Boundary terms in a cluster bound for the ionic t–V model on the two-leg ladder at n = 1/4

Spinless fermions move on an infinite one-dimensional lattice with sites A, B, C and D in each cell. Each cell's bonds, with the far end's cell offset in brackets, are of two types:
  α (legs): A–C, B–D, C–A(1), D–B(1), with t = 1, V = 4
  β (rungs): A–B, C–D, with t = 0.7, V = 2.8
Each site has three bonds.

  H = Σ_bonds [−t T_ij + V n_i n_j] + Σ_sites ε n_i,

with T_ij = c†_i c_j + h.c. and n_i = c†_i c_i. Here ε = −0.5 on A and D; ε = 0.5 on B and C. There are n = 1/4 fermions per site, or 1 per cell, and e is the ground-state energy per site.

Take the cluster A0 B0 C0 D0 A1 B1, with sites numbered 1 to 6 in that order. Sites are named by position, so B1 is site B of cell 1. Which equalities between the means of equivalent operators raise its lower bound on e most, starting from equal weights?

Bounds are rounded outwards (lower ones down, upper ones up). Gaps and percentages come from the printed numbers.

Averaging a ground state over the lattice's symmetries keeps its energy and gives equivalent terms equal means. The equivalent sites are A ~ D and B ~ C. So if a cluster operator h has the same total coefficient, for each type of term, as one cell of H − μ Σ n_i, then 4e − μ = ⟨h⟩, which is at least the lowest level λ of h over all sectors of particle number. Each bound has its own best μ, and a cluster's means refer to a mixture of the lowest states of h with the right density. The cluster has the bonds α 13 24 35 46, β 12 34 56. Equal weights give
  h = −(T_13 + T_24 + T_35 + T_46) − (7/15)(T_12 + T_34 + T_56) + 4(n_1 n_3 + n_2 n_4 + n_3 n_5 + n_4 n_6) + (28/15)(n_1 n_2 + n_3 n_4 + n_5 n_6) − (1/3)(n_1 + n_4 + n_5) + (1/3)(n_2 + n_3 + n_6) − μ[(2/3)(n_1 + n_2 + n_3 + n_4 + n_5 + n_6)],
and e ≥ −0.5414 at μ ≈ −0.77. The largest sector has 20 states. Some of the means that should agree are (uncertified)
  n_1 0.257, n_4 0.447;
  n_2 0.152, n_3 0.237;
  T_13 0.476, T_24 0.506;
  T_12 0.127, T_34 0.253;
  n_1 n_2 0.016, n_3 n_4 0.062.

Upper bounds come from trial states. Uncorrelated sites, filled at random so as to minimize just the on-site terms, have energy −0.125. A Hartree–Fock state in a doubled cell (densities that differ by up to 0.56 on equivalent sites) gives e ≤ −0.4157. Matrix-product states of bond dimension 16, 40 and 100 give e ≤ −0.4461, −0.4468 and −0.4469. A gap is the distance from a lower bound to −0.4469, relative to the energy −0.125 + 0.4469 = 0.3219 gained over the uncorrelated sites.

If operators F and G are equivalent in the lattice, a multiple of F − G may be added to h, and the best one forces ⟨F⟩ = ⟨G⟩. Below, operators are averaged over the permutations generated by (1 5)(2 6). For the five types of operator whose means disagree most, among simple ones on up to three orbitals, imposing just the most violated relation gives
  n_4 − n_1, with mean 0.190: e ≥ −0.5280;
  T_34 − T_12, with mean 0.126: e ≥ −0.5363;
  n_4 T_13 − n_1 T_24, with mean 0.086: e ≥ −0.5302;
  n_3 − n_2, with mean 0.085: e ≥ −0.5367;
  n_3 T_24 − n_2 T_13, with mean 0.047: e ≥ −0.5302.
Each step below makes such trials and keeps the best, reoptimizing all coefficients. An arrow is a translation, and ~ another symmetry.
step | F | G | their sites | ⟨F⟩, ⟨G⟩ before | both after | lower bound | its rise as a share of the starting gap
1 | n_4 | n_1 | D0 ~ A0 | 0.447, 0.257 | 0.308 | −0.5280 | 14%
2 | n_3 | n_2 | C0 ~ B0 | 0.260, 0.158 | 0.185 | −0.5214 | 7.0%
3 | n_3 T_24 | n_2 T_13 | C0 B0 D0 ~ B0 A0 C0 | 0.063, 0.044 | 0.058 | −0.5189 | 2.6%
4 | T_24 | T_13 | B0 D0 ~ A0 C0 | 0.466, 0.460 | 0.465 | −0.5185 | 0.4%
5 | T_34 | T_12 | C0 D0 ~ A0 B0 | 0.183, 0.163 | 0.175 | −0.5183 | 0.2%
6 | n_3 T_12 | n_2 T_34 | C0 A0 B0 ~ B0 C0 D0 | −0.001, −0.005 | −0.002 | −0.5179 | 0.4%

Steps 3 and 6 bring in operators that h did not contain. Rounded to three decimals, the final certificate, at μ = −0.688, adds to h
  0.116(n_4 − n_1) + 0.624(n_3 − n_2) + 1.373(n_3 T_24 − n_2 T_13) + 0.311(T_24 − T_13) + 0.191(T_34 − T_12) + 0.84(n_3 T_12 − n_2 T_34).
With 0, 1, 2, … fermions the lowest levels are about 0.00, −1.383, −1.384, −0.76, 3.05, 11.60, 24.35. The proved minimum gives e ≥ [−1.3836 − 0.688]/4 = −0.5179.

Optimizing the weights of H's terms imposes 6 relations and gives −0.5182. Whole families add to that:
family | more relations | lower bound | share of that gap closed
+ n_k T_ij | 6 | −0.5177 | 0.7%
+ the families on up to three orbitals together | 8 | −0.5177 | 0.7%
The single family's largest mismatch at the optimized weights is n_4 T_12 0.009 against n_1 T_34 0.004.
The family n_k n_i n_j, with two relations, gains next to nothing alone and has no row. The last row took <0.1 s from a warm start, and the six chosen relations reach 99.2% of its gain over their starting point.

The gap 0.0708 of the best bound splits among the terms of H by the difference of their uncertified means:
term | coefficient per site | mean in the bound | in the best trial state | part of the gap
n_i on A and D | −0.25 | 0.3139 | 0.3344 | −0.005
n_i on B and C | 0.25 | 0.1861 | 0.1656 | −0.005
T_ij on α bonds | −1 | 0.4594 | 0.3463 | 0.113
n_i n_j on α bonds | 4 | 0.0003 | 0.0057 | 0.022
T_ij on β bonds | −0.35 | 0.1817 | 0.2804 | −0.035
n_i n_j on β bonds | 1.4 | 0.0257 | 0.0120 | −0.019

Result: −0.5177 ≤ e ≤ −0.4469, a gap of 22%. The lower bound comes from adding the family n_k T_ij, by a separate certificate that is not shown. The best mean-field energy found, −0.4157, is too high by 0.0312 to 0.1020.